Exactly solvable pieces for the SU(4) Heisenberg model on a modulated checkerboard lattice, J = (3/4, 1, 1, 1/4)

SU(4) spins, each with four colours, sit on an infinite checkerboard lattice with a periodic pattern of couplings. Its 2D cell has four sites (A1 to A4), and A3(1,0) is A3 shifted by (1,0) cells. Each cell's twelve bonds form four symmetry classes:
class 1, J₁ = 3/4: A1–A2, A1–A3(1,0), A2–A4(1,0), A3–A4 (making squares)
class 2, J₂ = 1: A1–A4, A2–A3(1,−1) (making dimers)
class 3, J₃ = 1: A1–A2(0,1), A1–A3, A2–A4, A3–A4(0,1) (making squares)
class 4, J₄ = 1/4: A1–A4(1,1), A2–A3 (making dimers)
H = Σ J Pᵢⱼ counts each bond once, and Pᵢⱼ swaps two sites' colours. Bound the ground-state energy per site, e.

Decimal bounds are rounded outwards (lower ones down, upper ones up). Gaps and percentages come from the printed numbers.

Let pₖ be the mean of ⟨P⟩ over class k. The classes have 1, 1/2, 1 and 1/2 bonds per site, so e = (3/4)p₁ + (1/2)p₂ + p₃ + (1/8)p₄. An operator inequality on a small piece, averaged over its symmetry copies, constrains p₁, p₂, p₃ and p₄ in any state. Minimizing e under such constraints gives a lower bound. A piece's sites are numbered as listed. The sum C of all swaps within a set equals Σ (column − row) over the boxes of its Young diagram, which has at most four rows, and subsets' diagrams combine by the Littlewood–Richardson rule. Diagrams are given by row lengths, in the order of the C terms.

Single bonds allow −1 ≤ p₁, p₂, p₃, p₄ ≤ 1, so e ≥ −19/8, with the optimum p = (−1, −1, −1, −1).

Stars.
(a) On the four-arm star {A1, A3, A4, A2(0,1), A4(1,1)}, P₁₂+P₁₃+P₁₄+P₁₅ = C(1…5) − C(2…5) has minimum −3, at [2,1³] [2,1,1] (C = −5, −2), and next −2, for example at [2,2,1] [2,2] (C = −2, 0). Its bonds 1–3 (class 2), 1–2, 1–4 (class 3) and 1–5 (class 4) give p₂ + 2p₃ + p₄ ≥ −3, which the last optimum's −4 violates.
(b) On the five-arm star {A1, A2, A3, A4, A2(0,1), A3(1,0)}, P₁₂+P₁₃+P₁₄+P₁₅+P₁₆ = C(1…6) − C(2…6) has minimum −3, at [2,2,1,1] [2,2,1] (C = −5, −2) and [3,1³] [3,1,1] (C = −3, 0), and next −2, for example at [3,2,1] [3,2] (C = 0, 2). Its bonds 1–2, 1–6 (class 1), 1–4 (class 2) and 1–3, 1–5 (class 3) give 2p₁ + p₂ + 2p₃ ≥ −3, which the last optimum's −5 violates.
By (a) and (b), e = (1/8)(p₂ + 2p₃ + p₄) + (3/8)(2p₁ + p₂ + 2p₃) ≥ −3/8 − 9/8 = −3/2, now at p = (0, −1, −1, 0).

Simplices gain nothing, as p = (0, −1, −1, 0) still satisfies all 3 inequalities kept for these pieces, which aren't listed here.

Complete multipartite pieces gain nothing, as p = (0, −1, −1, 0) still satisfies all 5 inequalities kept for these pieces, which aren't listed here.

Pieces with weighted inner bonds.
(c) On the triangle {A1, A3, A4}, 2(P₁₂+P₁₃) − P₂₃ = 2C(1…3) − 3C(2,3) has minimum −3, at [1³] [1,1] (C = −3, −1) and [2,1] [2] (C = 0, 1), and next 3, for example at [2,1] [1,1] (C = 0, −1). Its bonds 2–3 (class 1), 1–3 (class 2) and 1–2 (class 3), counted with their weights, give −p₁ + 2p₂ + 2p₃ ≥ −3, which the last optimum's −4 violates.
The new optimum also rests on a piece of an earlier kind.
(d) On the six-arm star {A1, A2, A3, A4, A2(0,1), A3(1,0), A4(1,1)}, P₁₂+P₁₃+P₁₄+P₁₅+P₁₆+P₁₇ = C(1…7) − C(2…7) has minimum −3, at [2³,1] [2³] (C = −6, −3), [3,2,1,1] [3,2,1] (C = −3, 0) and [4,1³] [4,1,1] (C = 0, 3), and next −2. Its bonds 1–2, 1–6 (class 1), 1–4 (class 2), 1–3, 1–5 (class 3) and 1–7 (class 4) give 2p₁ + p₂ + 2p₃ + p₄ ≥ −3, which the last optimum's −3 just meets.
By p₃ ≥ −1, (b), (d) and (c), e = (1/10)p₃ + (11/40)(2p₁ + p₂ + 2p₃) + (1/8)(2p₁ + p₂ + 2p₃ + p₄) + (1/20)(−p₁ + 2p₂ + 2p₃) ≥ −1/10 − 33/40 − 3/8 − 3/20 = −29/20, now at p = (−1/5, −3/5, −1, 0).

Trial states give upper bounds.
A group of n sites, antisymmetrized in n colours, has P = −1 inside. Between groups of n and m sites with s colours in common, ⟨P⟩ = s/(nm).
Colour {A1, A2, A4} with 1,2,3 and {A3} with 4, and repeat in every cell. Then p₁ = (−1 + 2 × 0 + 1/3)/4 = −1/6, p₂ = (−1 + 0)/2 = −1/2, p₃ = (−1 + 2 × 0 + 1/3)/4 = −1/6 and p₄ = (0 + 1/3)/2 = 1/6, so e ≤ −25/48 < −0.5208.
Colour {A1, A2, A3, A4} with 1,2,3,4, and repeat in every cell. Then p₁ = (2 × (−1) + 2 × 1/4)/4 = −3/8, p₂ = (−1 + 1/4)/2 = −3/8, p₃ = (2 × (−1) + 2 × 1/4)/4 = −3/8 and p₄ = (−1 + 1/4)/2 = −3/8, so e ≤ −57/64 < −0.8906.
Random colours have e = 19/32, and the second state gains 95/64 on that.

Each row keeps the pieces above it, except in the last column. Gaps run from the exact fractions above to the −57/64 of the second state, relative to that gain.
pieces added | inequalities kept for these pieces (the strongest for each left side) | e ≥ | gap | e ≥ from these and single bonds
single bonds | 8 | −2.3750 | 100% | −2.3750
stars | 28 | −1.5000 | 41% | −1.5000
simplices | 3 | −1.5000 | 41% | −2.3750
complete multipartite pieces | 5 | −1.5000 | 41% | −2.3750
pieces with weighted inner bonds | 122 | −1.4500 | 38% | −2.3750
Of the inequalities kept in all rows together, 154 aren't printed above, as no bound in the table needs them.

So −1.4500 ≤ e ≤ −0.8906. The second state leaves slack 5/8 in p₃ ≥ −1, 9/8 in (b), 3/4 in (d) and 15/8 in (c). Multiplied by 1/10, 11/40, 1/8 and 1/20, that is 11%, 55%, 17% and 17% of the gap of 179/320. With e ≤ −57/64, the inequalities above force p₁ ≤ 0.450; p₃ ≤ 0.480.

With unweighted pieces alone, the bound depends on the number of colours as follows:
colours | inequalities that decide | e ≥
2 | 2p₃ ≥ −1 (two-arm star); p₁ + 2p₃ ≥ −1 (three-arm star); p₁ + p₃ + p₄ ≥ 0 (triangle); p₁ + p₂ + p₃ ≥ 0 (triangle) | −3/16
3 | p₂ + 2p₃ + p₄ ≥ −2 (four-arm star); 2p₁ + p₂ + 2p₃ ≥ −2 (five-arm star) | −1
4 | p₂ + 2p₃ + p₄ ≥ −3 (four-arm star); 2p₁ + p₂ + 2p₃ ≥ −3 (five-arm star) | −3/2
5 | p₂ ≥ −1 (bond); p₃ ≥ −1 (bond); 2p₁ + p₂ + 2p₃ ≥ −4 (five-arm star); 2p₁ + p₂ + 2p₃ + p₄ ≥ −4 (six-arm star) | −15/8
6 | p₁ ≥ −1 (bond); p₂ ≥ −1 (bond); p₃ ≥ −1 (bond); 2p₁ + p₂ + 2p₃ + p₄ ≥ −5 (six-arm star) | −9/4
8 | p₁ ≥ −1 (bond); p₂ ≥ −1 (bond); p₃ ≥ −1 (bond); p₄ ≥ −1 (bond) | −19/8